Both sides of a second-order energy for a Morse-like well

(a) A particle on the line has H = −d²/dx² + V with V = (1/4)e^(−2x) − (5/2)e^(−x) (ħ²/2m = 1). E₀ is its lowest energy. Put y = e^(−x) > 0, so that y′ = −y and V = y²/4 − 5y/2. Adding εO to V, with O = y − y² and small ε > 0, changes E₀ by ε⟨O⟩ − ε²χ to second order. Enclose χ.
(b) As in (a), with V = e^(−2x) − 5e^(−x) (which becomes y² − 5y).
(c) As in (a), with V = 4e^(−2x) − 10e^(−x) (which becomes 4y² − 10y).

Bounds are rounded outwards (lower ones down, upper ones up). Percentages come from the rounded numbers as printed.

(a) This is the Morse problem, with the state φ = y² e^(−y/2) and a gap Δ = 3 above it. Averaging over the normalized φ², ⟨yⁿ⁺¹⟩/⟨yⁿ⟩ = n + 4, so ⟨y⟩ = 4, ⟨y²⟩ = 20, ⟨y³⟩ = 120 and ⟨y⁴⟩ = 840. Then Q = O − ⟨O⟩ = −y² + y + 16 has the variance ⟨y⁴ − 2y³ − 31y² + 32y + 256⟩ = 840 − 240 − 620 + 128 + 256 = 364, and χ = (Qφ, (H − E₀)⁻¹Qφ) ≤ ⟨Q²⟩/Δ = 364/3 < 121.4.

For any g let J = 2⟨gQ⟩ − ⟨g′²⟩, with g′ = dg/dx, and Rφ = Qφ − (H − E₀)gφ. Then ⟨R⟩ = 0 and χ − J = (Rφ, (H − E₀)⁻¹Rφ), so J ≤ χ ≤ J + ⟨R²⟩/Δ.

Take g = −9y/5, so that R = 4y²/5 − 8y + 16. With the same moments,
  ⟨gQ⟩ = ⟨9y³/5 − 9y²/5 − 144y/5⟩ = 216 − 36 − 576/5 = 324/5
  ⟨g′²⟩ = ⟨81y²/25⟩ = 324/5
  ⟨R²⟩ = ⟨16y⁴/25 − 64y³/5 + 448y²/5 − 256y + 256⟩ = 2688/5 − 1536 + 1792 − 1024 + 256 = 128/5
so χ ≥ 648/5 − 324/5 = 324/5 = 64.8 and χ ≤ 324/5 + 128/15 = 220/3 < 73.4.

Take g = y²/20 − 5y/2, so that R = −y³/10 + 21y²/10 − 23y/2 + 16. With ⟨y⁵⟩ = 6720 and ⟨y⁶⟩ = 60480 as well,
  ⟨gQ⟩ = ⟨−y⁴/20 + 51y³/20 − 17y²/10 − 40y⟩ = −42 + 306 − 34 − 160 = 70
  ⟨g′²⟩ = ⟨y⁴/100 − y³/2 + 25y²/4⟩ = 42/5 − 60 + 125 = 367/5
  ⟨R²⟩ = ⟨y⁶/100 − 21y⁵/50 + 671y⁴/100 − 103y³/2 + 3989y²/20 − 368y + 256⟩ = 3024/5 − 14112/5 + 28182/5 − 6180 + 3989 − 1472 + 256 = 59/5
so χ ≥ 140 − 367/5 = 333/5 = 66.6 and χ ≤ 333/5 + 59/15 = 1058/15 < 70.6.

So 66.6 ≤ χ ≤ 70.6, a gap of 5.9% of χ itself. Numerically (uncertified) χ ≈ 68.00. On the same scale the lower bounds 64.8 and 66.6 miss it by 4.7% and 2.1%, and the upper bounds 121.4, 73.4 and 70.6 by 79%, 7.9% and 3.8%.

(b) This is the Morse problem, with the state φ = y² e^(−y) and a gap Δ = 3 above it. Averaging over the normalized φ², ⟨yⁿ⁺¹⟩/⟨yⁿ⟩ = (n + 4)/2, so ⟨y⟩ = 2, ⟨y²⟩ = 5, ⟨y³⟩ = 15 and ⟨y⁴⟩ = 105/2. Then Q = O − ⟨O⟩ = −y² + y + 3 has the variance ⟨y⁴ − 2y³ − 5y² + 6y + 9⟩ = 105/2 − 30 − 25 + 12 + 9 = 37/2, and χ = (Qφ, (H − E₀)⁻¹Qφ) ≤ ⟨Q²⟩/Δ = 37/6 < 6.167.

Take g = −4y/5, so that R = 3y²/5 − 3y + 3. With the same moments,
  ⟨gQ⟩ = ⟨4y³/5 − 4y²/5 − 12y/5⟩ = 12 − 4 − 24/5 = 16/5
  ⟨g′²⟩ = ⟨16y²/25⟩ = 16/5
  ⟨R²⟩ = ⟨9y⁴/25 − 18y³/5 + 63y²/5 − 18y + 9⟩ = 189/10 − 54 + 63 − 36 + 9 = 9/10
so χ ≥ 32/5 − 16/5 = 16/5 = 3.2 and χ ≤ 16/5 + 3/10 = 7/2 = 3.5.

Take g = y²/20 − 11y/10, so that R = −y³/5 + 9y²/5 − 9y/2 + 3. With ⟨y⁵⟩ = 210 and ⟨y⁶⟩ = 945 as well,
  ⟨gQ⟩ = ⟨−y⁴/20 + 23y³/20 − 19y²/20 − 33y/10⟩ = −21/8 + 69/4 − 19/4 − 33/5 = 131/40
  ⟨g′²⟩ = ⟨y⁴/100 − 11y³/50 + 121y²/100⟩ = 21/40 − 33/10 + 121/20 = 131/40
  ⟨R²⟩ = ⟨y⁶/25 − 18y⁵/25 + 126y⁴/25 − 87y³/5 + 621y²/20 − 27y + 9⟩ = 189/5 − 756/5 + 1323/5 − 261 + 621/4 − 54 + 9 = 9/20
so χ ≥ 131/20 − 131/40 = 131/40 = 3.275 and χ ≤ 131/40 + 3/20 = 137/40 = 3.425.

So 3.275 ≤ χ ≤ 3.425, a gap of 4.5% of χ itself. Numerically (uncertified) χ ≈ 3.3125. On the same scale the lower bounds 3.200 and 3.275 miss it by 3.4% and 1.1%, and the upper bounds 6.167, 3.500 and 3.425 by 86%, 5.7% and 3.4%.

(c) This is the Morse problem, with the state φ = y² e^(−2y) and a gap Δ = 3 above it. Averaging over the normalized φ², ⟨yⁿ⁺¹⟩/⟨yⁿ⟩ = (n + 4)/4, so ⟨y⟩ = 1, ⟨y²⟩ = 5/4, ⟨y³⟩ = 15/8 and ⟨y⁴⟩ = 105/32. Then Q = O − ⟨O⟩ = −y² + y + 1/4 has the variance ⟨y⁴ − 2y³ + y²/2 + y/2 + 1/16⟩ = 105/32 − 15/4 + 5/8 + 1/2 + 1/16 = 23/32, and χ = (Qφ, (H − E₀)⁻¹Qφ) ≤ ⟨Q²⟩/Δ = 23/96 < 0.23959.

Take g = −3y/10, so that R = y²/5 − y/2 + 1/4. With the same moments,
  ⟨gQ⟩ = ⟨3y³/10 − 3y²/10 − 3y/40⟩ = 9/16 − 3/8 − 3/40 = 9/80
  ⟨g′²⟩ = ⟨9y²/100⟩ = 9/80
  ⟨R²⟩ = ⟨y⁴/25 − y³/5 + 7y²/20 − y/4 + 1/16⟩ = 21/160 − 3/8 + 7/16 − 1/4 + 1/16 = 1/160
so χ ≥ 9/40 − 9/80 = 9/80 = 0.1125 and χ ≤ 9/80 + 1/480 = 11/96 < 0.11459.

Take g = y²/40 − 3y/8, so that R = −y³/5 + 4y²/5 − 7y/8 + 1/4. With ⟨y⁵⟩ = 105/16 and ⟨y⁶⟩ = 945/64 as well,
  ⟨gQ⟩ = ⟨−y⁴/40 + 2y³/5 − 59y²/160 − 3y/32⟩ = −21/256 + 3/4 − 59/128 − 3/32 = 29/256
  ⟨g′²⟩ = ⟨y⁴/400 − 3y³/80 + 9y²/64⟩ = 21/2560 − 9/128 + 45/256 = 291/2560
  ⟨R²⟩ = ⟨y⁶/25 − 8y⁵/25 + 99y⁴/100 − 3y³/2 + 373y²/320 − 7y/16 + 1/16⟩ = 189/320 − 21/10 + 2079/640 − 45/16 + 373/256 − 7/16 + 1/16 = 11/1280
so χ ≥ 29/128 − 291/2560 = 289/2560 > 0.11289 and χ ≤ 289/2560 + 11/3840 = 889/7680 < 0.11576.

So 0.11289 ≤ χ ≤ 0.11459, a gap of 1.5% of χ itself. Numerically (uncertified) χ ≈ 0.113281. On the same scale the lower bounds 0.11250 and 0.11289 miss it by 0.69% and 0.35%, and the upper bounds 0.23959, 0.11459 and 0.11576 by 112%, 1.2% and 2.2%.